A local average in the repulsive lattice gas on the trilayer square lattice

The infinite trilayer square lattice has sites A, B and C in each cell (x,y). The bonds are A–A(1,0), A–A(0,1), A–B, B–B(1,0), B–B(0,1), B–C, C–C(1,0), C–C(0,1) and their translates, where a bare letter means cell 0. Each site holds n = 0 or 1 particles. The Boltzmann weight has a factor (3/5)^(nᵢnⱼ) for each bond and (1/2)^nᵢ for each site. Bound ⟨nᵢ⟩ on site B, averaged over the lattice's symmetries, in any periodic Gibbs state.

Bounds are rounded outwards (lower ones down, upper ones up), and the gaps between them come from the printed numbers.

Averaging over lattice symmetries keeps a state Gibbs. In a Gibbs state any finite set of free sites has Boltzmann probabilities given its boundary (the Dobrushin–Lanford–Ruelle equations), but the boundary's distribution is unknown. So any quantity's average lies between its least and greatest conditional mean, and terms that average to zero by symmetry may be added to it first. The tables give these conditional means, with one boundary state for each distinct row of means, and in each ⟨X⟩ is the wanted average.

Let site 0 = B be free, with the boundary 1 = A, 2 = B(1,0), 3 = B(−1,0), 4 = B(0,1), 5 = B(0,−1), 6 = C. Take X = n₀ and Y = (n₂ + n₃ + n₄ + n₅)/4. By symmetry ⟨X⟩ = ⟨Y⟩.
boundary | odds 0:1 | X | Y | X − (2/11)(X − Y) | X − (3/14)(X − Y)
000000 | 2:1 | 1/3 | 0 | 0.273 | 0.262
000001 | 10:3 | 3/13 | 0 | 0.189 | 0.181
000010 | 10:3 | 3/13 | 1/4 | 0.234 | 0.235
000011 | 50:9 | 9/59 | 1/4 | 0.170 | 0.173
000110 | 50:9 | 9/59 | 1/2 | 0.216 | 0.227
000111 | 250:27 | 27/277 | 1/2 | 0.171 | 0.184
001110 | 250:27 | 27/277 | 3/4 | 0.216 | 0.237
001111 | 1250:81 | 81/1331 | 3/4 | 0.186 | 0.209
011110 | 1250:81 | 81/1331 | 1 | 0.232 | 222/847
011111 | 6250:243 | 0.0374 | 1 | 0.212 | 0.244
100001 | 50:9 | 9/59 | 0 | 81/649 | 0.120
100011 | 250:27 | 27/277 | 1/4 | 0.125 | 0.130
100111 | 1250:81 | 81/1331 | 1/2 | 0.141 | 0.155
101111 | 6250:243 | 0.037 | 3/4 | 0.167 | 0.190
111111 | 31250:729 | 0.0228 | 1 | 0.200 | 0.232
X − (2/11)(X − Y) is least at 100001, so ⟨X⟩ ≥ 81/649. X − (3/14)(X − Y) is greatest at 011110, so ⟨X⟩ ≤ 222/847.

Using every such identity gives a linear program for the boundary states' probabilities. Each row below adds one set of free sites, which replaces any that it contains. Gaps are relative to |⟨nᵢ⟩|, which is 0.216 at the last row's midpoint.
region added | unknowns | ⟨nᵢ⟩ ≥ | ⟨nᵢ⟩ ≤ | gap | time
each single site | 30 | 0.205 | 0.251 | 21% | 0.02 s
A, A(0,1) | 106 | 0.208 | 0.236 | 13% | 0.03 s
A, B | 198 | 0.210 | 0.234 | 11% | 0.05 s
B, B(0,1) | 414 | 0.2128 | 0.2183 | 2.5% | 0.3 s
A, A(1,0), A(0,1) | 870 | 0.2136 | 0.2178 | 1.9% | 1 s
A, B, A(0,1) | 1,912 | 0.2141 | 0.2173 | 1.5% | 16 s
A, A(1,0), A(0,1), A(1,1) | 1,938 | 0.2141 | 0.2173 | 1.5% | 14 s
A(1,−1), A, A(1,0), B(1,0), A(2,0), A(1,1) | 2,022 | 0.2141 | 0.2173 | 1.5% | 17 s

In row 3, the range is [0.032, 0.328] from one region and its own symmetries alone, [0.205, 0.246] with identities between single sites and [0.209, 0.235] with those between pairs. Using translations as the only lattice symmetry gives [0.164, 0.243]. With the weight (3/5)^(nᵢnⱼ) changed to w^(nᵢnⱼ), row 3 gives [0.147, 0.208] at w = 1/4, [0.171, 0.216] at w = 2/5, [0.246, 0.257] at w = 3/4 and [0.270, 0.276] at w = 5/6.